Raising a lower bound with dressed operators: 8 electrons in 6 orbitals of formyl fluoride

Formyl fluoride (CHFO, SMILES O=CF). It lies in the xy plane. Bond lengths in Å: O–C 1.17; C–H 1.10. We keep 8 electrons in 6 atom-centred combinations of RHF/cc-pVDZ orbitals, and freeze the other 16. They are 1 = sp(O), 2 = sp(C→H), 3 = s(H), 4 = pz(O), 5 = pz(C), 6 = p(O).

Let a_p and b_p remove an up and a down electron from orbital p, and E_pq = a_p†a_q + b_p†b_q. Then H = Σ h_pq E_pq + ½ Σ (pq|rs) (E_pq E_rs − δ_qr E_ps) is defined by these rounded integrals, with h_pq = h_qp and (pq|rs) = (qp|rs) = (rs|pq). Any others are set to zero. That can drop small repulsion integrals, apart from their mean field, which we add to h. With that and the rounding, this H is only a model of the active space. Energies are in millihartree.
h11 = −4710, h22 = −3364, h33 = −2478, h44 = −4456, h55 = −3187, h66 = −4400, h12 = 35, h13 = −16, h16 = −6, h23 = −401, h26 = −128, h36 = 27, h45 = −146
(11|11) = 890, (11|22) = 308, (11|33) = 220, (11|44) = 745, (11|55) = 332, (11|66) = 711, (22|22) = 853, (22|33) = 511, (22|44) = 353, (22|55) = 636, (22|66) = 369, (33|33) = 786, (33|44) = 243, (33|55) = 378, (33|66) = 254, (44|44) = 815, (44|55) = 386, (44|66) = 706, (55|55) = 639, (55|66) = 387, (66|66) = 755
(12|12) = 2, (14|14) = 107, (15|15) = 4, (16|16) = 97, (23|23) = 16, (24|24) = 2, (25|25) = 77, (26|26) = 8, (35|35) = 4, (36|36) = 2, (45|45) = 7, (46|46) = 38, (56|56) = 4
(11|12) = 4, (11|13) = 7, (11|16) = −5, (11|23) = −7, (11|36) = 8, (11|45) = −17, (22|13) = −7, (22|16) = 5, (22|23) = 11, (22|26) = −22, (22|36) = −2, (22|45) = −12, (33|13) = −10, (33|16) = 7, (33|23) = 28, (33|26) = −12, (33|36) = 10, (33|45) = −6, (44|13) = 3, (44|16) = −3, (44|23) = −8, (44|26) = 8, (44|36) = 4, (44|45) = −7, (55|13) = −6, (55|16) = 2, (55|23) = −9, (55|26) = −6, (55|36) = −5, (55|45) = −2, (66|13) = 2, (66|16) = −3, (66|23) = −9, (66|26) = 10, (66|36) = 4, (66|45) = −4
(12|16) = −5, (13|16) = 3, (14|15) = −12, (14|24) = −4, (14|25) = 6, (14|35) = 2, (15|25) = −8, (16|26) = −3, (16|36) = 2, (23|26) = −2, (24|25) = −7, (24|56) = 2, (25|35) = 3, (25|46) = 4, (25|56) = −7, (26|45) = 4

E₀ is the lowest energy of this finite-basis H for 8 electrons with total spin 0. ⟨H⟩ is linear in the moments γ_pq = ⟨E_pq⟩ and Γ(pq|rs) = ⟨E_pq E_rs⟩ − δ_qr γ_ps, the spin-free one- and two-electron reduced density matrices (RDMs). As H is real, we can take the state to be real, with γ_pq = γ_qp and Γ(pq|rs) = Γ(rs|pq) = Γ(qp|sr). Minimizing ⟨H⟩ over all values of the moments that meet a chosen set of necessary conditions is a semidefinite program, and gives a lower bound (the variational 2-RDM method, or bootstrap).

Our operators are the excitations E_pq, the triplet excitations M_pq = √6 b_p†a_q, the singlet pairs S_pq = b_q a_p + b_p a_q, the triplet pairs T_pq = √6 a_q a_p, the hole pairs S† and T†, and c_p = √2 a_p and c†. The square roots only clear fractions. Averaging a state over all directions of its spin leaves γ and Γ unchanged, so we always do so, for trial states too. Then γ and Γ determine the averages of our operators' products, through ⟨a_p†a_q⟩ = γ_pq/2, ⟨a_p†b_r†b_s a_q⟩ = [2Γ(pq|rs) + Γ(ps|rq)]/6 and ⟨a_p†a_r†a_s a_q⟩ = [Γ(pq|rs) − Γ(ps|rq)]/6, and the same with a and b exchanged.

The N-representability conditions that we impose are:
- Sum rules, two for the number of electrons and one for the total spin: Σ γ_pp = 8, Σ_r Γ(pq|rr) = 7γ_pq and Σ_r Γ(pr|rq) = −2γ_pq.
- The square O†O has ⟨O†O⟩ ≥ 0 for every real combination O of the operators in a chosen basis, so that their moment matrix ⟨A†B⟩ is positive semidefinite. It has a block for each type of operator, and the constant 1 counts as type E. Complete blocks give the P (S, T), Q (S†, T†) and G (E, M) conditions.

For a cubic operator O, the three-body terms cancel in the anticommutator {O†, O} = O†O + OO†, which we take as its square. So ⟨{O†, O}⟩ ≥ 0 is one more condition on the same moments (Erdahl). Cubic operators in the basis get blocks of their own, with entries ⟨{A†, B}⟩. The blocks Ec and Ma hold the products E_pq c_r (spin 1/2) and M_pq a_r (spin 3/2), and if complete they give the T2 condition. Sc and Ta hold S_pq c_r (spin 1/2) and T_pq a_r (spin 3/2), and give T1. Not all are independent, as S_pq c_r + S_qr c_p + S_rp c_q = 0.

This H is small enough to diagonalize, so we do that first. To make a trial state, we take the main kets of the exact lowest state, and optimize and round their amplitudes. This trial state, which we don't normalize, gives an upper bound. In its kets, pq creates the singlet pair a_p†b_q† + a_q†b_p†, and pp creates a_p†b_p†.
ψ = 500|11 22 44 66⟩ + 484|11 23 44 66⟩ + 474|11 23 45 66⟩ + 441|11 22 45 66⟩ + 336|11 33 45 66⟩ + 329|11 33 44 66⟩ + 202|11 23 55 66⟩ + 183|11 22 55 66⟩ + 157|11 33 55 66⟩ − 148|11 22 36 44⟩ + 110|11 26 33 44⟩ − 93|11 22 36 45⟩ + 76|11 26 33 45⟩ + 34|13 22 44 66⟩ − 30|11 22 36 55⟩ − 30|11 44 55 66⟩ + 28|11 25 34 66⟩ − 26|12 33 44 66⟩ + 26|13 22 45 66⟩ + 25|11 26 33 55⟩ + 24|11 22 33 44⟩ − 23|12 33 45 66⟩ − 19|23 44 55 66⟩ − 17|22 44 55 66⟩ − 16|33 44 55 66⟩ + 12|11 22 33 45⟩ + 9|13 22 55 66⟩ − 9|13 44 55 66⟩ − 8|11 22 44 55⟩ − 8|12 33 55 66⟩ − 7|11 23 44 55⟩ − 7|11 26 44 55⟩ − 6|11 33 44 55⟩ − 6|12 44 55 66⟩ + 6|16 22 33 44⟩ + 4|11 36 44 55⟩ + 4|16 22 33 45⟩ + 3|11 22 33 55⟩ + 3|11 25 33 46⟩ − 3|14 25 33 66⟩ + 3|22 36 44 55⟩ + 2|14 22 35 66⟩ − 2|26 33 44 55⟩
Its energy is U ≈ −19511.784, and its correlation energy, counted from the determinant of its most occupied natural orbitals, is 46. The orbitals hold 2.00, 1.16, 0.90, 1.30, 0.71 and 1.95 electrons, each rounded separately. By the gap we mean U minus the lower bound, and by a gain or loss a rise or fall of the lower bound. We also use E₀ to judge our progress and decide when to stop.

We start with every linear and quadratic operator in the basis. The bound is then −19513.780.

The solver's cost grows with the size of the moment matrix, so here we add dressed operators: fixed combinations of up to 7 terms, each of which takes only one row. To find candidates, we take the matrix that each cubic block would have if it were complete, as 1 − θ times its value at the minimizer plus θ times its value in ψ. We search it for small submatrices with a negative eigenvalue, and round the lowest eigenvectors of the most promising. There are three ways to use each: imposing only its own square, adding it to the basis as one operator, so that it can mix with the others in its block, and adding each of its terms separately. Each way includes the one before. At each step we try each candidate as one operator, and keep the one that gains most. Afterwards we compare the three ways for the winner and a random sample of the others. Choices are made before rounding, and ties or very near ties are broken arbitrarily. Gains, losses and computed bounds follow from the rounded gaps, so a very small gain or loss shows as zero. Moments, matrix entries, weights and other diagnostics are each rounded from unrounded values, so they can disagree in the last digits, or show as zero when small. Numbers are computed in floating point unless they are called proved. Proved bounds are rounded outwards, and the windows between them come from the printed numbers, as do percentages. By the minimizer we mean the optimal moments, taken near their analytic centre if they aren't unique.

The dual solution is a certificate: it writes ⟨H⟩ as the bound plus nonnegative terms, such as weighted squares. A term's slack is its value in ψ, so the slacks add up to the gap and show where the bound, or ψ, falls short. In a tight certificate, an operator's square can therefore have a large weight only if the operator nearly annihilates ψ. A certificate's split into squares isn't unique, so squares that we quote in different places can come from different splits. If a square averages to −v at the minimizer, forcing it up to zero should raise the bound by about kv²/2, where k is its stiffness. A new operator often gains more than that, since it allows other squares too. One extra solve gives the stiffness of every square: 1/k = gᵀ(∇²Φ)⁻¹g, where g is the gradient of that average with respect to the independent moments, and Φ = −μ Σ log det is the interior-point solver's barrier, summed over the blocks and scalar inequalities, at the central path's point with μ = gap/200.

Step 1. The gap is 1.996. We try 13 candidates, and show 6.
Slack in each block or other part of the certificate, leaving out any that rounds to zero: E 1.00, M 0.31, S 0.08, S† 0.27, T† 0.34.
The off-diagonal moments that lower the minimizer's energy most, relative to ψ, are Γ(25|52) = −0.445 (−0.426 in ψ; coefficient 77 in ⟨H⟩, counting every term with this moment), Γ(24|25) = 0.020 (0.011 in ψ; coefficient −14 in ⟨H⟩) and Γ(25|25) = −0.0145 (−0.0132 in ψ; coefficient 77 in ⟨H⟩).
The minimizer has Γ(45|54) = 0.593 (0.589 in ψ; coefficient 7 in ⟨H⟩) and Γ(34|43) = −0.621 (−0.604 in ψ; coefficient 0 in ⟨H⟩). For A = M44a5, B = M54a5, C = M33a5 and D = M23a4,
⟨{A†, A}⟩ = 3γ44 − 3Γ(44|44) − Γ(44|55) − 2Γ(45|54) = 0.0033
⟨{A†, B}⟩ = 3γ45 − 3Γ(44|45) − 3Γ(45|55) = 0.0018, ⟨{B†, B}⟩ = 3γ55 − Γ(44|55) − 2Γ(45|54) − 3Γ(55|55) = 0.004
⟨{A†, C}⟩ = −Γ(33|44) − 2Γ(34|43) = 0.094, ⟨{B†, C}⟩ = −Γ(33|45) − 2Γ(34|53) = −0.030, ⟨{C†, C}⟩ = 3γ33 − 3Γ(33|33) − Γ(33|55) − 2Γ(35|53) = 1.65
⟨{A†, D}⟩ = Γ(23|54) + 2Γ(24|53) = −0.054, ⟨{B†, D}⟩ = Γ(23|55) + 2Γ(25|53) = 0.011, ⟨{C†, D}⟩ = −2Γ(23|54) − Γ(24|53) = −1.21, ⟨{D†, D}⟩ = 3γ22 − 2Γ(22|33) − 2Γ(22|44) − Γ(23|32) − Γ(24|42) + Γ(33|44) − Γ(34|43) = 1.10
So O = A − 0.5B − 0.13C − 0.1D has ⟨{O†, O}⟩ = −0.0065, against 0.0024 in ψ.
θ | O | ⟨{O†, O}⟩ | in ψ | k | kv²/2 | gain from its square | as one operator | as separate terms
0 | E43c2 − 0.7 E42c3 − 0.2 E43c6 + 0.2 E46c3 + 0.2 E53c3 − 0.08 E41c3 | −0.0055 | 0.011 | 3900 | 0.059 | 0.065 | 0.065 | 0.105
0 | M44a5 − 0.5 M54a5 − 0.13 M33a5 − 0.1 M23a4 | −0.0065 | 0.0024 | 6300 | 0.13 | 0.142 | 0.142 | 0.152
0 | M22a3 + 0.8 M32a3 − 0.55 M42a4 + 0.5 M43a5 − 0.2 M52a4 | −0.010 | 0.012 | 2700 | 0.14 | 0.150 | 0.150 | 0.202
0 | M44a5 − 0.13 M33a5 − 0.1 M23a4 − 0.03 M33a4 | −0.0045 | 0.0021 | 11000 | 0.11 | 0.120 | 0.120 | 0.126
0 | S25c3 + 0.9 S34c2 − 0.7 S35c2 − 0.4 S24c3 + 0.2 S22c4 + 0.1 S33c5 + 0.1 S46c3 | −0.022 | 0.0088 | 790 | 0.19 | 0.239 | 0.239 | 0.284
0.7 | S25c3 + 0.9 S34c2 − 0.74 S35c2 − 0.44 S24c3 + 0.17 S22c4 + 0.12 S33c5 + 0.1 S46c3 | −0.024 | 0.0051 | 730 | 0.21 | 0.260 | 0.260 | 0.284
We keep S25c3 + 0.9 S34c2 − 0.74 S35c2 − 0.44 S24c3 + 0.17 S22c4 + 0.12 S33c5 + 0.1 S46c3. To see why S34c2 and S24c3 go together, note that S34c2|11 23 44 66⟩ = S24c3|11 23 44 66⟩. So this ket of ψ is annihilated by S34c2 − S24c3. Its square averages to 0.26 in ψ, against 0.57 for S34c2 alone.

Step 2. The gap is 1.736. We try 14 candidates, and show 6.
The minimizer has Γ(25|52) = −0.443 (−0.426 in ψ; coefficient 77 in ⟨H⟩) and Γ(23|32) = 0.4916 (0.4890 in ψ; coefficient 16 in ⟨H⟩). For A = M22a3, B = M32a3, C = M42a5 and D = M53a5,
⟨{A†, A}⟩ = 3γ22 − 3Γ(22|22) − Γ(22|33) − 2Γ(23|32) = 0.0657
⟨{A†, B}⟩ = 3γ23 − 3Γ(22|23) − 3Γ(23|33) = −0.0798, ⟨{B†, B}⟩ = 3γ33 − Γ(22|33) − 2Γ(23|32) − 3Γ(33|33) = 0.1062
⟨{A†, C}⟩ = −Γ(23|54) − 2Γ(24|53) = 0.0518, ⟨{B†, C}⟩ = −Γ(33|45) − 2Γ(34|53) = −0.027, ⟨{C†, C}⟩ = 3γ44 − 2Γ(22|44) + Γ(22|55) − Γ(24|42) − Γ(25|52) − 2Γ(44|55) − Γ(45|54) = 0.997
⟨{A†, D}⟩ = Γ(22|55) + 2Γ(25|52) = −0.0906, ⟨{B†, D}⟩ = Γ(23|55) + 2Γ(25|53) = 0.009, ⟨{C†, D}⟩ = −2Γ(23|54) − Γ(24|53) = −1.216, ⟨{D†, D}⟩ = 3γ55 − Γ(33|55) − 2Γ(35|53) − 3Γ(55|55) = 1.697
So O = A + 0.8B + 0.2C + 0.2D has ⟨{O†, O}⟩ = −0.0048, against 0.0043 in ψ.
θ | O | ⟨{O†, O}⟩ | in ψ | k | kv²/2 | gain from its square | as one operator | as separate terms
0 | M34a5 + 0.4 M52a4 − 0.25 M53a5 − 0.2 M53a4 + 0.1 M54a6 | −0.0051 | 0.0046 | 8700 | 0.11 | 0.119 | 0.119 | 0.140
0.7 | M44a5 − 0.12 M33a5 − 0.1 M23a4 − 0.04 M62a4 − 0.02 M33a4 | −0.0039 | 0.00057 | 12000 | 0.091 | 0.096 | 0.096 | 0.102
0 | M22a3 + 0.8 M32a3 + 0.2 M42a5 + 0.2 M53a5 | −0.0048 | 0.0043 | 5900 | 0.068 | 0.062 | 0.062 | 0.069
0 | S33c2 + 0.8 S22c3 − 0.4 S55c2 + 0.3 S45c3 − 0.14 S44c3 | −0.012 | 0.012 | 1500 | 0.11 | 0.100 | 0.100 | 0.115
0.7 | S55c4 + 0.4 S44c5 + 0.05 S22c5 + 0.04 S11c5 − 0.03 S12c5 + 0.03 S23c5 + 0.02 S66c5 | −0.0091 | 0.00057 | 6700 | 0.28 | 0.235 | 0.369 | 0.436
0 | S33c2 + 0.8 S22c3 − 0.6 S25c4 − 0.5 S55c3 − 0.3 S55c2 | −0.013 | 0.017 | 880 | 0.074 | 0.076 | 0.076 | 0.099
We keep S55c4 + 0.4 S44c5 + 0.05 S22c5 + 0.04 S11c5 − 0.03 S12c5 + 0.03 S23c5 + 0.02 S66c5. Note that S55c4|23 44 55 66⟩ = S11c5|11 23 45 66⟩. These kets have amplitudes −19 and 474 in ψ, so they cancel in S55c4 + 0.04 S11c5. Its square averages to 0.0053 in ψ, against 0.0086 for S55c4 alone.

Step 3. The gap is 1.367. We try 13 candidates, and show 4.
Slack by part: E 0.49, M 0.19, S 0.11, S† 0.17, T† 0.25, Sc 0.16.
Terms with most slack, taking at most one from each block: the square of E33 + 0.66 E45 − 0.64 E44 − 1.65 + … with weight 155 has 0.23; the square of S25c3 + 0.9 S34c2 − 0.84 S55c4 − 0.74 S35c2 + … with weight 26 has 0.15; the square of T45† − 0.35 T23† + 0.11 T16† + 0.1 T13† + … with weight 139 has 0.13.
θ | O | ⟨{O†, O}⟩ | in ψ | k | kv²/2 | gain from its square | as one operator | as separate terms
0 | M54a5 + 0.3 M44a5 + 0.2 M22a4 + 0.18 M32a5 + 0.04 M63a4 | −0.0074 | 0.0024 | 5700 | 0.16 | 0.132 | 0.132 | 0.150
0 | S55c4 + 0.7 S22c4 + 0.7 S33c5 − 0.6 S22c5 − 0.47 S33c4 − 0.3 S23c4 − 0.2 S36c4 | −0.012 | 0.016 | 550 | 0.040 | 0.042 | 0.154 | 0.242
0.7 | S25c3 − 0.6 S35c2 − 0.3 S33c5 + 0.29 S22c5 + 0.29 S35c6 − 0.08 S35c1 + 0.07 S22c4 | −0.011 | 0.0022 | 2500 | 0.15 | 0.101 | 0.139 | 0.259
0.7 | S25c3 − 0.64 S35c2 + 0.4 S22c5 − 0.38 S33c5 + 0.3 S35c6 − 0.1 S35c1 | −0.012 | 0.0037 | 1700 | 0.12 | 0.083 | 0.146 | 0.199
We keep S55c4 + 0.7 S22c4 + 0.7 S33c5 − 0.6 S22c5 − 0.47 S33c4 − 0.3 S23c4 − 0.2 S36c4. Note that S33c4|11 33 44 66⟩ = S22c4|11 22 44 66⟩. These kets have amplitudes 329 and 500 in ψ, so they cancel in S33c4 − 0.66 S22c4. Its square averages to 0.38 in ψ, against 1.5 for S33c4 alone.

Step 4. The gap is 1.213. We try 12 candidates, and show 4.
The minimizer has Γ(25|52) = −0.445 (−0.426 in ψ; coefficient 77 in ⟨H⟩) and Γ(44|55) = 0.603 (0.598 in ψ). For A = M54a5, B = M22a4 and C = M32a5,
⟨{A†, A}⟩ = 3γ55 − Γ(44|55) − 2Γ(45|54) − 3Γ(55|55) = 0.0038
⟨{A†, B}⟩ = Γ(22|55) + 2Γ(25|52) = −0.096, ⟨{B†, B}⟩ = 3γ22 − 3Γ(22|22) − Γ(22|44) − 2Γ(24|42) = 1.60
⟨{A†, C}⟩ = −Γ(23|54) − 2Γ(24|53) = 0.053, ⟨{B†, C}⟩ = −2Γ(23|54) − Γ(24|53) = −1.21, ⟨{C†, C}⟩ = 3γ33 − 2Γ(22|33) + Γ(22|55) − Γ(23|32) − Γ(25|52) − 2Γ(33|55) − Γ(35|53) = 1.11
So O = A + 0.14B + 0.1C has ⟨{O†, O}⟩ = −0.0039, against 0.0027 in ψ.
θ | O | ⟨{O†, O}⟩ | in ψ | k | kv²/2 | gain from its square | as one operator | as separate terms
0 | M54a5 + 0.4 M44a5 + 0.16 M22a4 + 0.1 M32a5 | −0.0065 | 0.0040 | 4900 | 0.10 | 0.087 | 0.087 | 0.117
0 | M54a5 + 0.14 M22a4 + 0.1 M32a5 | −0.0039 | 0.0027 | 8700 | 0.066 | 0.068 | 0.068 | 0.072
0 | S25c3 − 0.6 S35c2 + 0.2 S33c4 − 0.2 S56c3 + 0.13 S34c2 | −0.0060 | 0.010 | 2500 | 0.045 | 0.042 | 0.156 | 0.172
0.7 | S25c3 − 0.7 S35c2 − 0.2 S56c3 + 0.14 S33c4 + 0.13 S35c6 + 0.07 S24c3 − 0.06 S35c1 | −0.012 | 0.0020 | 2300 | 0.17 | 0.151 | 0.173 | 0.245
We keep S25c3 − 0.7 S35c2 − 0.2 S56c3 + 0.14 S33c4 + 0.13 S35c6 + 0.07 S24c3 − 0.06 S35c1. Note that (S25c3)†|11 23 44 66⟩ = (S35c2)†|11 23 44 66⟩. So this ket of ψ is annihilated by the adjoint of S25c3 − S35c2. Its square averages to 0.088 in ψ, against 0.51 for S25c3 alone.

Step 5. The gap is 1.040. We try 13 candidates, and show 6.
The minimizer has Γ(22|22) = 0.5879 (0.5907 in ψ) and Γ(33|33) = 0.3184 (0.3199 in ψ). For A = S33c2, B = S22c3, C = S22c6 and D = S23c6,
⟨{A†, A}⟩ = 8 − 4γ22 − 8γ33 + 4Γ(22|33) + 4Γ(33|33) = 0.0823
⟨{A†, B}⟩ = 4γ23 − 4Γ(22|23) − 4Γ(23|33) = −0.1058, ⟨{B†, B}⟩ = 8 − 8γ22 − 4γ33 + 4Γ(22|22) + 4Γ(22|33) = 0.1312
⟨{A†, C}⟩ = −4Γ(23|63) = 0.401, ⟨{B†, C}⟩ = −4γ36 + 4Γ(22|36) = −0.521, ⟨{C†, C}⟩ = 8 − 8γ22 − 4γ66 + 4Γ(22|22) + 4Γ(22|66) = 2.23
⟨{A†, D}⟩ = 2γ36 + 2Γ(23|62) − 2Γ(33|36) = 0.415, ⟨{B†, D}⟩ = 2γ26 − 2Γ(22|26) + 2Γ(23|36) = −0.516, ⟨{C†, D}⟩ = −4γ23 + 4Γ(22|23) + 2Γ(23|66) = 2.186, ⟨{D†, D}⟩ = 4 − 2γ22 − 2γ33 − 2γ66 + 2Γ(22|33) + Γ(22|66) + 2Γ(23|32) + Γ(33|66) = 2.23
So O = A + 0.8B + 0.2C − 0.2D has ⟨{O†, O}⟩ = −0.0067, against 0.0064 in ψ.
θ | O | ⟨{O†, O}⟩ | in ψ | k | kv²/2 | gain from its square | as one operator | as separate terms
0 | E43c2 − 0.9 E42c2 + 0.83 E43c3 − 0.6 E42c3 + 0.3 E46c3 − 0.1 E41c3 | −0.0058 | 0.010 | 1600 | 0.027 | 0.016 | 0.016 | 0.019
0 | M62a3 + 0.6 M52a4 − 0.44 M43a5 − 0.4 M53a4 − 0.32 M52a5 + 0.3 M42a5 − 0.2 M45a6 | −0.0086 | 0.0072 | 1700 | 0.063 | 0.059 | 0.059 | 0.077
0.7 | M52a3 − 0.3 M44a5 − 0.18 M43a6 + 0.13 M53a6 + 0.07 M51a3 − 0.05 M23a4 − 0.02 M33a4 | −0.0042 | 0.00080 | 22000 | 0.19 | 0.155 | 0.155 | 0.165
0 | M44a5 − 0.14 M33a5 − 0.1 M23a4 − 0.04 M32a5 | −0.0030 | 0.0025 | 17000 | 0.077 | 0.056 | 0.056 | 0.061
0 | S55c4 + 0.5 S22c5 − 0.34 S33c5 − 0.16 S36c5 − 0.1 S22c4 + 0.04 S11c5 | −0.0042 | 0.0054 | 1900 | 0.017 | 0.015 | 0.033 | 0.130
0 | S33c2 + 0.8 S22c3 + 0.2 S22c6 − 0.2 S23c6 | −0.0067 | 0.0064 | 3900 | 0.088 | 0.058 | 0.058 | 0.059
We keep M52a3 − 0.3 M44a5 − 0.18 M43a6 + 0.13 M53a6 + 0.07 M51a3 − 0.05 M23a4 − 0.02 M33a4. Note that M52a3|11 22 36 44⟩ = M53a6|11 23 44 66⟩. These kets have amplitudes −148 and 484 in ψ, so they cancel in M52a3 + 0.31 M53a6. Its square averages to 0.018 in ψ, against 0.12 for M52a3 alone.

Step 6. The gap is 0.885. We try 6 candidates, and show 5.
The minimizer has Γ(34|43) = −0.620 (−0.604 in ψ; coefficient 0 in ⟨H⟩) and Γ(44|55) = 0.602 (0.598 in ψ). For A = M44a5, B = M33a5, C = M32a4 and D = M22a4,
⟨{A†, A}⟩ = 3γ44 − 3Γ(44|44) − Γ(44|55) − 2Γ(45|54) = 0.00624
⟨{A†, B}⟩ = −Γ(33|44) − 2Γ(34|43) = 0.0908, ⟨{B†, B}⟩ = 3γ33 − 3Γ(33|33) − Γ(33|55) − 2Γ(35|53) = 1.638
⟨{A†, C}⟩ = Γ(23|45) + 2Γ(25|43) = 0.0664, ⟨{B†, C}⟩ = Γ(23|45) − Γ(25|43) = 1.299, ⟨{C†, C}⟩ = 3γ33 − 2Γ(22|33) + Γ(22|44) − Γ(23|32) − Γ(24|42) − 2Γ(33|44) − Γ(34|43) = 1.452
⟨{A†, D}⟩ = Γ(22|45) + 2Γ(24|52) = −0.0290, ⟨{B†, D}⟩ = 0, ⟨{C†, D}⟩ = 3γ23 − 3Γ(22|23) − 2Γ(23|44) − Γ(24|43) = −0.661, ⟨{D†, D}⟩ = 3γ22 − 3Γ(22|22) − Γ(22|44) − 2Γ(24|42) = 1.61
So O = A − 0.15B + 0.11C + 0.06D has ⟨{O†, O}⟩ = −0.0012, against 0.0031 in ψ.
θ | O | ⟨{O†, O}⟩ | in ψ | k | kv²/2 | gain from its square | as one operator | as separate terms
0 | M53a5 − 0.9 M34a5 − 0.64 M52a4 + 0.55 M43a4 + 0.35 M53a4 − 0.2 M54a6 + 0.04 M41a4 | −0.0081 | 0.0077 | 1500 | 0.049 | 0.048 | 0.048 | 0.077
0 | M44a5 + 0.5 M54a5 − 0.15 M33a5 + 0.13 M32a4 + 0.1 M22a4 | −0.0026 | 0.0032 | 7800 | 0.026 | 0.024 | 0.072 | 0.088
0 | M44a5 − 0.15 M33a5 + 0.11 M32a4 + 0.06 M22a4 | −0.0012 | 0.0031 | 12000 | 0.009 | 0.009 | 0.054 | 0.057
0 | S55c4 + 0.6 S44c5 + 0.26 S22c5 − 0.2 S33c5 − 0.14 S26c5 + 0.04 S66c5 + 0.03 S11c4 | −0.0031 | 0.0042 | 1500 | 0.007 | 0.007 | 0.037 | 0.082
0.7 | S55c4 + 0.5 S44c5 + 0.17 S22c4 − 0.163 S33c4 − 0.09 S36c5 + 0.043 S11c5 − 0.04 S36c4 | −0.0023 | 0.00073 | 7600 | 0.020 | 0.023 | 0.047 | 0.088
We keep M44a5 + 0.5 M54a5 − 0.15 M33a5 + 0.13 M32a4 + 0.1 M22a4.

Step 7. The gap is 0.813. We try 8 candidates, and show 6.
Terms with most slack: the square of E33 + 0.85 E45 + 0.83 E55 − 1.49 + … with weight 104 has 0.17; the square of S25c3 − 0.71 S35c2 − 0.61 S55c4 + 0.27 S34c2 + … with weight 59 has 0.11; the square of T45† − 0.6 T23† − 0.18 T26† + 0.07 T13† + … with weight 90 has 0.09.
The minimizer has Γ(23|62) = 0.336 (0.328 in ψ; coefficient −4 in ⟨H⟩). For A = S33c2, B = S22c3, C = S22c6 and D = S23c6,
⟨{A†, A}⟩ = 8 − 4γ22 − 8γ33 + 4Γ(22|33) + 4Γ(33|33) = 0.08677
⟨{A†, B}⟩ = 4γ23 − 4Γ(22|23) − 4Γ(23|33) = −0.10699, ⟨{B†, B}⟩ = 8 − 8γ22 − 4γ33 + 4Γ(22|22) + 4Γ(22|33) = 0.1369
⟨{A†, C}⟩ = −4Γ(23|63) = 0.4032, ⟨{B†, C}⟩ = −4γ36 + 4Γ(22|36) = −0.5226, ⟨{C†, C}⟩ = 8 − 8γ22 − 4γ66 + 4Γ(22|22) + 4Γ(22|66) = 2.232
⟨{A†, D}⟩ = 2γ36 + 2Γ(23|62) − 2Γ(33|36) = 0.4180, ⟨{B†, D}⟩ = 2γ26 − 2Γ(22|26) + 2Γ(23|36) = −0.5163, ⟨{C†, D}⟩ = −4γ23 + 4Γ(22|23) + 2Γ(23|66) = 2.187, ⟨{D†, D}⟩ = 4 − 2γ22 − 2γ33 − 2γ66 + 2Γ(22|33) + Γ(22|66) + 2Γ(23|32) + Γ(33|66) = 2.232
So O = A + 0.8B + 0.2C − 0.2D has ⟨{O†, O}⟩ = −0.0011, against 0.0064 in ψ.
θ | O | ⟨{O†, O}⟩ | in ψ | k | kv²/2 | gain from its square | as one operator | as separate terms
0 | M62a3 − 0.9 M64a5 + 0.6 M52a4 + 0.4 M42a5 − 0.3 M52a5 − 0.2 M45a6 − 0.2 M53a5 | −0.0072 | 0.0074 | 520 | 0.013 | 0.011 | 0.011 | 0.014
0 | M54a5 + 0.17 M22a4 + 0.11 M32a4 − 0.1 M23a5 + 0.06 M23a4 | −0.00075 | 0.0014 | 19000 | 0.005 | 0.006 | 0.012 | 0.033
0 | M62a3 − 0.8 M64a5 + 0.4 M42a5 + 0.36 M52a4 − 0.23 M52a5 | −0.0011 | 0.0071 | 1200 | 0.001 | 0.001 | 0.001 | 0.001
0 | S33c2 + 0.8 S22c3 + 0.2 S22c6 − 0.2 S23c6 | −0.0011 | 0.0064 | 3400 | 0.002 | 0.002 | 0.002 | 0.003
0 | S55c4 + 0.6 S44c5 + 0.22 S22c4 − 0.2 S33c4 − 0.1 S26c4 + 0.05 S11c5 + 0.04 S66c5 | −0.0029 | 0.0023 | 4500 | 0.019 | 0.012 | 0.024 | 0.063
0.7 | S55c4 + 0.6 S44c5 + 0.16 S22c4 − 0.14 S33c4 − 0.08 S26c4 + 0.044 S11c5 + 0.03 S66c5 | −0.0025 | 0.00089 | 6500 | 0.020 | 0.014 | 0.028 | 0.063
We keep S55c4 + 0.6 S44c5 + 0.16 S22c4 − 0.14 S33c4 − 0.08 S26c4 + 0.044 S11c5 + 0.03 S66c5.

Step 8. The gap is 0.785. We try 10 candidates, and show 5.
The minimizer has Γ(25|52) = −0.435 (−0.426 in ψ; coefficient 77 in ⟨H⟩) and Γ(44|55) = 0.6012 (0.5977 in ψ). For A = M54a5, B = M22a4, C = M23a5 and D = M32a4,
⟨{A†, A}⟩ = 3γ55 − Γ(44|55) − 2Γ(45|54) − 3Γ(55|55) = 0.00501
⟨{A†, B}⟩ = Γ(22|55) + 2Γ(25|52) = −0.07546, ⟨{B†, B}⟩ = 3γ22 − 3Γ(22|22) − Γ(22|44) − 2Γ(24|42) = 1.620
⟨{A†, C}⟩ = −Γ(23|45) − 2Γ(25|43) = −0.0559, ⟨{B†, C}⟩ = Γ(23|45) − Γ(25|43) = 1.3051, ⟨{C†, C}⟩ = 3γ22 − 2Γ(22|33) − 2Γ(22|55) − Γ(23|32) − Γ(25|52) + Γ(33|55) − Γ(35|53) = 1.453
⟨{A†, D}⟩ = Γ(23|55) + 2Γ(25|53) = 0.0081, ⟨{B†, D}⟩ = 3γ23 − 3Γ(22|23) − 2Γ(23|44) − Γ(24|43) = −0.661, ⟨{C†, D}⟩ = 0, ⟨{D†, D}⟩ = 3γ33 − 2Γ(22|33) + Γ(22|44) − Γ(23|32) − Γ(24|42) − 2Γ(33|44) − Γ(34|43) = 1.452
So O = A + 0.15B − 0.1C + 0.061D has ⟨{O†, O}⟩ = −0.00033, against 0.0011 in ψ.
θ | O | ⟨{O†, O}⟩ | in ψ | k | kv²/2 | gain from its square | as one operator | as separate terms
0 | M62a3 − 0.8 M64a5 + 0.5 M42a5 + 0.45 M52a4 − 0.28 M52a5 − 0.1 M45a6 | −0.0041 | 0.0062 | 770 | 0.006 | 0.005 | 0.005 | 0.007
0 | M54a5 + 0.15 M22a4 − 0.1 M23a5 + 0.061 M32a4 | −0.00033 | 0.0011 | 27000 | 0.001 | 0.002 | 0.012 | 0.022
0 | S33c2 + 0.8 S22c3 + 0.2 S22c6 − 0.2 S23c6 | −0.0018 | 0.0064 | 3600 | 0.006 | 0.006 | 0.006 | 0.006
0 | S33c2 + 0.8 S22c3 − 0.24 S55c2 + 0.2 S22c6 − 0.2 S23c6 + 0.2 S45c3 − 0.1 S44c3 | −0.0060 | 0.0039 | 1700 | 0.031 | 0.029 | 0.029 | 0.039
0 | S33c2 − 0.84 S23c6 + 0.7 S22c3 + 0.5 S33c6 + 0.48 S22c6 | −0.0066 | 0.0075 | 1000 | 0.022 | 0.027 | 0.027 | 0.032
We keep S33c2 + 0.8 S22c3 − 0.24 S55c2 + 0.2 S22c6 − 0.2 S23c6 + 0.2 S45c3 − 0.1 S44c3.

Step 9. The gap is 0.756. We try 4 candidates.
θ | O | ⟨{O†, O}⟩ | in ψ | k | kv²/2 | gain from its square | as one operator | as separate terms
0 | M44a5 − 0.17 M33a5 + 0.15 M32a4 + 0.06 M22a4 + 0.04 M35a6 + 0.02 M23a5 + 0.02 M62a5 | −0.00066 | 0.00075 | 26000 | 0.006 | 0.006 | 0.010 | 0.044
0 | S33c6 + 0.9 S33c2 − 0.6 S23c6 + 0.6 S36c2 − 0.25 S33c1 − 0.16 S13c2 + 0.15 S23c1 | −0.0044 | 0.0047 | 1300 | 0.013 | 0.014 | 0.032 | 0.040
0 | S33c2 + 0.97 S33c6 − 0.6 S23c6 + 0.58 S36c2 − 0.1 S13c2 + 0.05 S36c1 | −0.0043 | 0.0042 | 1400 | 0.013 | 0.016 | 0.034 | 0.038
0 | S23c6 − S33c2 − 0.7 S22c3 − 0.6 S33c6 − 0.55 S22c6 | −0.0032 | 0.0079 | 1000 | 0.005 | 0.007 | 0.024 | 0.027
We keep S33c2 + 0.97 S33c6 − 0.6 S23c6 + 0.58 S36c2 − 0.1 S13c2 + 0.05 S36c1.

Step 10. The gap is 0.722. We try 6 candidates, and show 5.
The minimizer has Γ(25|52) = −0.434 (−0.426 in ψ; coefficient 77 in ⟨H⟩) and Γ(44|55) = 0.6007 (0.5977 in ψ). For A = M54a5, B = M22a4, C = M23a5 and D = M32a4,
⟨{A†, A}⟩ = 3γ55 − Γ(44|55) − 2Γ(45|54) − 3Γ(55|55) = 0.00469
⟨{A†, B}⟩ = Γ(22|55) + 2Γ(25|52) = −0.0735, ⟨{B†, B}⟩ = 3γ22 − 3Γ(22|22) − Γ(22|44) − 2Γ(24|42) = 1.621
⟨{A†, C}⟩ = −Γ(23|45) − 2Γ(25|43) = −0.0536, ⟨{B†, C}⟩ = Γ(23|45) − Γ(25|43) = 1.304, ⟨{C†, C}⟩ = 3γ22 − 2Γ(22|33) − 2Γ(22|55) − Γ(23|32) − Γ(25|52) + Γ(33|55) − Γ(35|53) = 1.451
⟨{A†, D}⟩ = Γ(23|55) + 2Γ(25|53) = 0.0079, ⟨{B†, D}⟩ = 3γ23 − 3Γ(22|23) − 2Γ(23|44) − Γ(24|43) = −0.659, ⟨{C†, D}⟩ = 0, ⟨{D†, D}⟩ = 3γ33 − 2Γ(22|33) + Γ(22|44) − Γ(23|32) − Γ(24|42) − 2Γ(33|44) − Γ(34|43) = 1.451
So O = A + 0.14B − 0.09C + 0.06D has ⟨{O†, O}⟩ = −0.00048, against 0.0010 in ψ.
θ | O | ⟨{O†, O}⟩ | in ψ | k | kv²/2 | gain from its square | as one operator | as separate terms
0 | M44a5 + 0.17 M22a5 + 0.16 M23a5 + 0.1 M32a4 + 0.1 M32a5 + 0.1 M61a5 + 0.02 M34a6 | −0.0010 | 0.00071 | 27000 | 0.014 | 0.012 | 0.026 | 0.049
0 | M44a5 + 0.17 M22a5 + 0.14 M23a5 + 0.1 M32a4 + 0.09 M32a5 + 0.02 M34a6 | −0.00089 | 0.00086 | 31000 | 0.012 | 0.011 | 0.029 | 0.046
0 | M54a5 + 0.17 M22a4 + 0.12 M32a4 − 0.1 M23a5 + 0.06 M23a4 | −0.00089 | 0.0013 | 23000 | 0.009 | 0.011 | 0.022 | 0.037
0 | M54a5 + 0.14 M22a4 − 0.09 M23a5 + 0.06 M32a4 | −0.00048 | 0.0010 | 37000 | 0.004 | 0.005 | 0.015 | 0.023
0 | S25c3 − 0.6 S35c2 + 0.34 S25c6 + 0.26 S34c2 + 0.22 S22c4 − 0.1 S24c6 − 0.06 S25c1 | −0.0015 | 0.0025 | 12000 | 0.014 | 0.014 | 0.062 | 0.124
We keep S25c3 − 0.6 S35c2 + 0.34 S25c6 + 0.26 S34c2 + 0.22 S22c4 − 0.1 S24c6 − 0.06 S25c1.

Step 11. The gap is 0.660. We try 9 candidates, and show 5.
Slack by part: E 0.18, M 0.04, S 0.03, S† 0.08, T† 0.13, Ma 0.06, Sc 0.14.
θ | O | ⟨{O†, O}⟩ | in ψ | k | kv²/2 | gain from its square | as one operator | as separate terms
0 | E65c4 − 0.72 E34c4 − 0.62 E64c5 + 0.42 E35c5 + 0.35 E65c5 + 0.32 E35c4 − 0.23 E25c4 | −0.00032 | 0.0058 | 1700 | <0.001 | 0.000 | 0.000 | 0.000
0.7 | M44a5 − 0.11 M33a5 − 0.1 M11a5 − 0.1 M23a4 − 0.03 M62a4 − 0.02 M33a4 | −0.00083 | 0.00014 | 26000 | 0.009 | 0.009 | 0.014 | 0.041
0 | M42a4 + 0.87 M52a5 + 0.11 M53a4 + 0.08 M45a6 | −0.00064 | 0.00071 | 16000 | 0.003 | 0.004 | 0.004 | 0.005
0 | M44a5 − 0.11 M33a5 + 0.1 M32a4 + 0.05 M22a4 + 0.02 M35a6 | −0.00039 | 0.00077 | 21000 | 0.002 | 0.001 | 0.017 | 0.022
0 | S23c6 − 0.94 S33c6 − 0.6 S33c2 − 0.21 S22c6 + 0.07 S66c3 + 0.04 S13c6 − 0.03 S23c1 | −0.0015 | 0.0024 | 2900 | 0.003 | 0.005 | 0.014 | 0.019
We keep M44a5 − 0.11 M33a5 + 0.1 M32a4 + 0.05 M22a4 + 0.02 M35a6.

Step 12. The gap is 0.643. We try 5 candidates.
θ | O | ⟨{O†, O}⟩ | in ψ | k | kv²/2 | gain from its square | as one operator | as separate terms
0 | E34c4 + E64c5 − E65c4 − 0.57 E35c5 − 0.34 E35c4 + 0.33 E25c4 + 0.25 E24c4 | −0.00052 | 0.0082 | 850 | <0.001 | 0.000 | 0.000 | 0.000
0 | M42a3 + 0.27 M42a6 + 0.143 M52a6 − 0.1 M53a6 − 0.053 M33a5 + 0.046 M41a2 + 0.04 M32a4 | −0.00015 | 0.0022 | 17000 | <0.001 | 0.000 | 0.008 | 0.016
0 | S33c6 − 0.85 S23c6 − 0.33 S22c3 + 0.3 S33c2 − 0.22 S13c2 − 0.11 S33c1 − 0.1 S66c3 | −0.0010 | 0.0028 | 3000 | 0.002 | 0.002 | 0.012 | 0.018
0 | S33c6 − 0.82 S23c6 − 0.46 S22c3 − 0.2 S13c2 − 0.1 S33c1 − 0.09 S66c3 | −0.00066 | 0.0028 | 2300 | 0.001 | 0.000 | 0.013 | 0.017
0 | S23c6 − 0.74 S33c6 − 0.48 S22c6 + 0.12 S66c3 − 0.104 S66c2 | −0.00019 | 0.0013 | 1900 | <0.001 | 0.000 | 0.008 | 0.010
We keep S33c6 − 0.82 S23c6 − 0.46 S22c3 − 0.2 S13c2 − 0.1 S33c1 − 0.09 S66c3.

Step 13. The gap is 0.630. We try 2 candidates.
θ | O | ⟨{O†, O}⟩ | in ψ | k | kv²/2 | gain from its square | as one operator | as separate terms
0 | M42a3 − 0.4 M54a5 + 0.26 M42a6 − 0.08 M33a5 + 0.06 M32a4 + 0.053 M52a6 + 0.05 M41a2 | −0.00054 | 0.0022 | 21000 | 0.003 | 0.003 | 0.019 | 0.023
0 | S33c5 − 0.87 S22c5 − 0.45 S35c2 + 0.34 S26c5 + 0.26 S34c2 − 0.1 S13c5 − 0.03 S66c5 | −0.00079 | 0.0033 | 2900 | 0.001 | 0.001 | 0.011 | 0.068
We keep M42a3 − 0.4 M54a5 + 0.26 M42a6 − 0.08 M33a5 + 0.06 M32a4 + 0.053 M52a6 + 0.05 M41a2.

Step 14. The gap is 0.611. We try 2 candidates.
θ | O | ⟨{O†, O}⟩ | in ψ | k | kv²/2 | gain from its square | as one operator | as separate terms
0 | M42a4 + 0.94 M52a5 − 0.4 M62a3 − 0.23 M52a4 + 0.23 M53a4 − 0.18 M42a5 + 0.07 M44a6 | −0.0010 | 0.0016 | 5200 | 0.003 | 0.003 | 0.003 | 0.004
0 | M42a4 + 0.86 M52a5 − 0.2 M62a3 + 0.18 M53a4 + 0.05 M44a6 − 0.05 M52a4 | −0.00059 | 0.00070 | 16000 | 0.003 | 0.003 | 0.003 | 0.003
We keep M42a4 + 0.86 M52a5 − 0.2 M62a3 + 0.18 M53a4 + 0.05 M44a6 − 0.05 M52a4.

Step 15. The gap is 0.608. We try 3 candidates.
Terms with most slack: the square of E55 + 0.97 E45 − 0.89 E44 + 0.64 E22 + … with weight 86 has 0.10; the square of T45† − 0.52 T23† − 0.12 T36† + 0.08 T13† + … with weight 97 has 0.09.
θ | O | ⟨{O†, O}⟩ | in ψ | k | kv²/2 | gain from its square | as one operator | as separate terms
0 | M62a3 − M64a5 + 0.34 M42a5 + 0.33 M52a4 − 0.2 M52a5 + 0.15 M22a3 − 0.04 M44a6 | −0.0011 | 0.0026 | 2400 | 0.001 | 0.002 | 0.006 | 0.007
0 | M54a5 + 0.12 M22a4 + 0.1 M32a5 − 0.05 M64a6 + 0.03 M33a5 | −0.00024 | 0.00036 | 54000 | 0.002 | 0.002 | 0.012 | 0.044
0 | S22c5 − S33c5 − 0.82 S22c4 + 0.59 S33c4 + 0.28 S23c4 + 0.24 S26c4 − 0.21 S26c5 | −0.0020 | 0.0048 | 1800 | 0.004 | 0.004 | 0.012 | 0.062
We keep M54a5 + 0.12 M22a4 + 0.1 M32a5 − 0.05 M64a6 + 0.03 M33a5.

Step 16. The gap is 0.596. We try 2 candidates.
θ | O | ⟨{O†, O}⟩ | in ψ | k | kv²/2 | gain from its square | as one operator | as separate terms
0 | M64a5 − 0.94 M62a3 − 0.33 M42a5 − 0.31 M52a4 + 0.2 M52a5 − 0.14 M22a3 + 0.04 M44a6 | −0.0010 | 0.0024 | 2800 | 0.001 | 0.002 | 0.004 | 0.005
0 | M44a5 − 0.09 M23a4 + 0.07 M22a5 − 0.04 M33a5 − 0.02 M33a4 | −0.00016 | 0.00028 | 100000 | 0.001 | 0.002 | 0.018 | 0.048
We keep M44a5 − 0.09 M23a4 + 0.07 M22a5 − 0.04 M33a5 − 0.02 M33a4.

Step 17. The gap is 0.578. We try 1 candidate.
θ | O | ⟨{O†, O}⟩ | in ψ | k | kv²/2 | gain from its square | as one operator | as separate terms
0 | S55c4 + 0.6 S44c5 + 0.1 S22c4 − 0.07 S33c4 − 0.06 S36c4 + 0.04 S11c5 − 0.04 S12c5 | −0.00032 | 0.0010 | 17000 | 0.001 | 0.001 | 0.008 | 0.044
We keep S55c4 + 0.6 S44c5 + 0.1 S22c4 − 0.07 S33c4 − 0.06 S36c4 + 0.04 S11c5 − 0.04 S12c5.

Step 18. The gap is 0.570. We try 2 candidates.
θ | O | ⟨{O†, O}⟩ | in ψ | k | kv²/2 | gain from its square | as one operator | as separate terms
0 | M62a3 − M64a5 − 0.47 M43a5 − 0.26 M53a4 + 0.26 M53a5 − 0.16 M52a5 + 0.1 M22a3 | −0.00073 | 0.0019 | 2600 | 0.001 | 0.001 | 0.004 | 0.006
0 | S22c3 + 0.74 S22c6 − 0.685 S33c6 + 0.37 S13c2 + 0.18 S33c1 + 0.14 S66c2 + 0.03 S55c3 | −0.00051 | 0.0067 | 2200 | <0.001 | 0.000 | 0.006 | 0.017
We keep S22c3 + 0.74 S22c6 − 0.685 S33c6 + 0.37 S13c2 + 0.18 S33c1 + 0.14 S66c2 + 0.03 S55c3.

With 18 dressed operators, the bound is −19512.348 and the gap is 0.564. We stop here to keep the program small. The operators' squares alone would leave a gap of 0.879, and their separate terms (64 operators) would leave 0.374.
For comparison, a greedy search with up to 18 plain operators, which also adds many operators at once and prunes them, picks these, with the gap after each: M22a4, M23a4, M33a5, M41a2, M42a3, M42a6, M44a5, M54a5 and M62a4 → 1.047; M12a5 → 0.920; M52a6 → 0.850; M43a6 → 0.789; M23a5 and M32a4 → 0.673; M32a5 and M52a3 → 0.562; M12a4 → 0.529; M63a5 → 0.506.

Completing every cubic block would leave a gap of 0.044.

The sum-of-squares certificate for the conditions that we chose, rounded to rational numbers and verified in exact arithmetic, proves E₀ ≥ −19512.349. These are some of its main squares:
weight | operator | slack
174 | E22 − 0.75 E23 − 0.54 E33 − 0.74 + … | 0.06
101 | S23† + 0.63 S33† + 0.58 S22† − 0.16 S36† + … | 0.01
91 | E33 + 0.79 E45 − 0.76 E44 + 0.71 E55 + … | 0.08
59 | S44† + 0.69 S45† + 0.24 S55† + … | 0.003
32 | M33 + 0.87 M44 + 0.85 M66 + 0.69 M55 + … | 0.01
32 | S23 − 0.75 S33 − 0.49 S22 − 0.44 S55 + … | 0.02
The operator E22 − 1.1 E23 takes an electron from the antibonding combination of sp(C→H) and s(H), φ2 − 1.1φ3 (where φ_p is orbital p), which holds only 0.07 electrons. So its square averages to only 0.11 in ψ, against 1.7 for E22 alone.

With the trial state, we have proved −19512.349 ≤ E₀ ≤ −19511.784, a window of 0.565, or 1.2% of ψ's correlation energy. Our earlier diagonalization gave E₀ ≈ −19511.820, so the lower bound is off by 0.529 and the upper by 0.036.